Bounds on the magnetization curve of the mixed-spin (1/2, 1) Heisenberg antiferromagnet on a 1/4-depleted square lattice, J = (1, 1, 1, 1)

Spins 1/2 (A and B sites) and 1 (C sites) sit on an infinite square lattice with 1/4 of its sites removed. Its 2D cell has six sites (A1, A2, B1, B2, C1, C2), and B2(−1,0) is B2 shifted by (−1,0) cells. Each cell's nine bonds form four symmetry classes:
class 1, J₁ = 1: A1–B2, A1–B2(−1,0), A2–B1, A2–B1(1,0) (making chains)
class 2, J₂ = 1: A1–C2(0,1), A2–C1 (making dimers)
class 3, J₃ = 1: C1–C2 (making dimers)
class 4, J₄ = 1: A1–B1, A2–B2 (making dimers)
H = Σ J Sᵢ·Sⱼ − h Σ Sᶻᵢ counts each bond once, with ħ = 1. Bound the ground-state energy per site e at every h ≥ 0, and the field h* at which all spins become polarized.

Decimal bounds and ranges are rounded outwards (lower ends down, upper ends up). Gaps and the trial energy's size come from the rounded bounds.

Let c₁, c₂, c₃, c₄ be the mean of ⟨S·S⟩ over each class, and m that of ⟨Sᶻ⟩, which by site letter is m = (1/3)m(A) + (1/3)m(B) + (1/3)m(C). Then e = (2/3)c₁ + (1/3)c₂ + (1/6)c₃ + (1/3)c₄ − hm. A piece with total spin T has Tᶻ ≤ T, so any rising line under its levels, plotted against T, is an operator inequality in Tᶻ. Averaged over the piece's symmetry copies, it holds for these means in any state. S₁, S₂, … are a piece's spins as listed, and a sum of spins shares its letter with its quantum number.

The bond A1–B2 has levels −3/4, 1/4 at T = 0, 1, so c₁ ≥ max[−3/4, m(A) + m(B) − 3/4].
The bond A1–C2(0,1) has levels −1, 1/2 at T = 1/2, 3/2, so c₂ ≥ max[−1, (3/2)m(A) + (3/2)m(C) − 7/4].
The bond C1–C2 has levels −2, −1, 1 at T = 0, 1, 2, so c₃ ≥ max[−2, 2m(C) − 2, 4m(C) − 3].
The bond A1–B1 likewise gives c₄ ≥ max[−3/4, m(A) + m(B) − 3/4].
(a) On the four-arm star {A1, B1, B2, B2(−1,0), C2(0,1)}, K = S₂+S₃+S₄+S₅ and T = S₁+K give S₁·K = (1/2)T(T+1) − (1/2)K(K+1) − 3/8. Its lowest level for each T is −3/4, −5/4, −7/4, 5/4 at T = 0, 1, 2, 3, and Tᶻ averages to m(A) + 3m(B) + m(C). So
  2c₁ + c₂ + c₄ ≥ max[−7/4, 3m(A) + 9m(B) + 3m(C) − 31/4].
(b) On the two-arm star {A1, B2, B2(−1,0)}, K = S₂+S₃ and T = S₁+K give S₁·K = (1/2)T(T+1) − (1/2)K(K+1) − 3/8. Its lowest level for each T is −1, 1/2 at T = 1/2, 3/2, and Tᶻ averages to m(A) + 2m(B). So
  2c₁ ≥ max[−1, (3/2)m(A) + 3m(B) − 7/4].
(c) On the two-arm star {C1, A2, C2}, K = S₂+S₃ and T = S₁+K give S₁·K = (1/2)T(T+1) − (1/2)K(K+1) − 1. Its lowest level for each T is −5/2, −1, 3/2 at T = 1/2, 3/2, 5/2, and Tᶻ averages to m(A) + 2m(C). So
  c₂ + c₃ ≥ max[−5/2, (3/2)m(A) + 3m(C) − 13/4, (5/2)m(A) + 5m(C) − 19/4].

Minimizing e under these, with c₁ ≤ 1/4, c₂ ≤ 1/2, c₃ ≤ 1, c₄ ≤ 1/4, |m(A)| ≤ 1/2, |m(B)| ≤ 1/2 and |m(C)| ≤ 1, gives a broken line:
h | optimal c₁, c₂, c₃, c₄ | optimal m(A), m(B), m(C) | e ≥
0 to 3/5 | −5/12, −1/2, −2, −5/12 | 1/18, 5/18, 0 | −11/12 − (1/9)h
3/5 to 4/3 | −13/44, −19/22, −18/11, −13/44 | 3/22, 7/22, 2/11 | −113/132 − (7/33)h
4/3 to 8/5 | −7/32, −15/16, −1, −3/8 | −1/8, 1/2, 1/2 | −3/4 − (7/24)h
8/5 to 16/5 | −1/5, −1, −3/5, −7/20 | −1/10, 1/2, 3/5 | −41/60 − (1/3)h
16/5 to 4 | −13/32, −7/16, 1, −1/2 | −1/8, 3/8, 1 | −5/12 − (5/12)h
above 4 | 1/4, 1/2, 1, 1/4 | 1/2, 1/2, 1 | 7/12 − (2/3)h
As e is concave in h, and its slope is at least −2/3, only the corners need proof, each by a positive combination of the inequalities. For example:
  h = 0: e = (1/6)c₃ + (1/3)(2c₁ + c₂ + c₄) ≥ −1/3 − 7/12 = −11/12
  h = 8/5: e = (1/30)(c₃ − 4m(C)) + (2/15)(c₄ − m(A) − m(B)) + (1/5)(2c₁ + c₂ + c₄) + (1/15)(4c₁ − 3m(A) − 6m(B)) + (1/15)(2c₂ + 2c₃ − 3m(A) − 6m(C)) ≥ −1/10 − 1/10 − 7/20 − 7/30 − 13/30 = −73/60
  h = 4: e = (1/6)(−m(C)) + (1/6)(2c₂ − 3m(A) − 3m(C)) + (1/6)(c₃ − 4m(C)) + (1/3)(c₄ − m(A) − m(B)) + (1/6)(4c₁ − 3m(A) − 6m(B)) ≥ −1/6 − 7/12 − 1/2 − 1/4 − 7/12 = −25/12

Trial states give upper bounds. In the cone state the spins have azimuth 0° at A1, 0° at A2, 180° at B1, 180° at B2, 180° at C1, 0° at C2, advancing by 0° and 180° per cell along the axes, and one polar angle θ. So e ≤ −(7/12) sin²θ + (7/12) cos²θ − (2/3)h cos θ, which is least at cos θ = (2/7)h, up to 1.
State 1 has all spins up: c₁ = 1/4, c₂ = 1/2, c₃ = 1, c₄ = 1/4 and m = 2/3, so e ≤ 7/12 − (2/3)h.

The pieces are added one at a time below. Gaps are relative to 0.583, the size of the trial energy at h = 0. The last column is what the inequalities allow once e is at most the trial energy, before that is rounded.
h | e ≥ from bonds | with (a) | with (b) | with (c) | e ≤ | gap | m over its saturated value
0 | −1.417 | −0.917 | −0.917 | −0.917 | −0.583 (cone) | 57% | ≤ 0.55
1 | −1.417 | −1.084 | −1.084 | −1.069 | −0.678 (cone) | 67% | ≤ 0.71
2 | −1.584 | −1.417 | −1.375 | −1.350 | −0.964 (cone) | 66% | 0.03 to 0.84
3 | −1.917 | −1.750 | −1.688 | −1.684 | −1.440 (cone) | 42% | 0.28 to 0.97

Above h = 4 the lower bound equals the polarized state's energy, so h* ≤ 4. The cone is lower than that state up to h = 7/2. Small tilts εu, with u = 3, 3, −2, −2, −1, 1 on A1, A2, B1, B2, C1, C2 and reversed with each step along the second axis, do better. As Σ(uᵢ − uⱼ)² is 100, 32, 4 and 50 by class, they change a cell's energy by ε²/2 times hΣSᵢuᵢ² − ΣJSᵢSⱼ(uᵢ − uⱼ)² = 15h − 115/2, which is negative for h < 23/6. So 3.833 ≤ h* ≤ 4.000.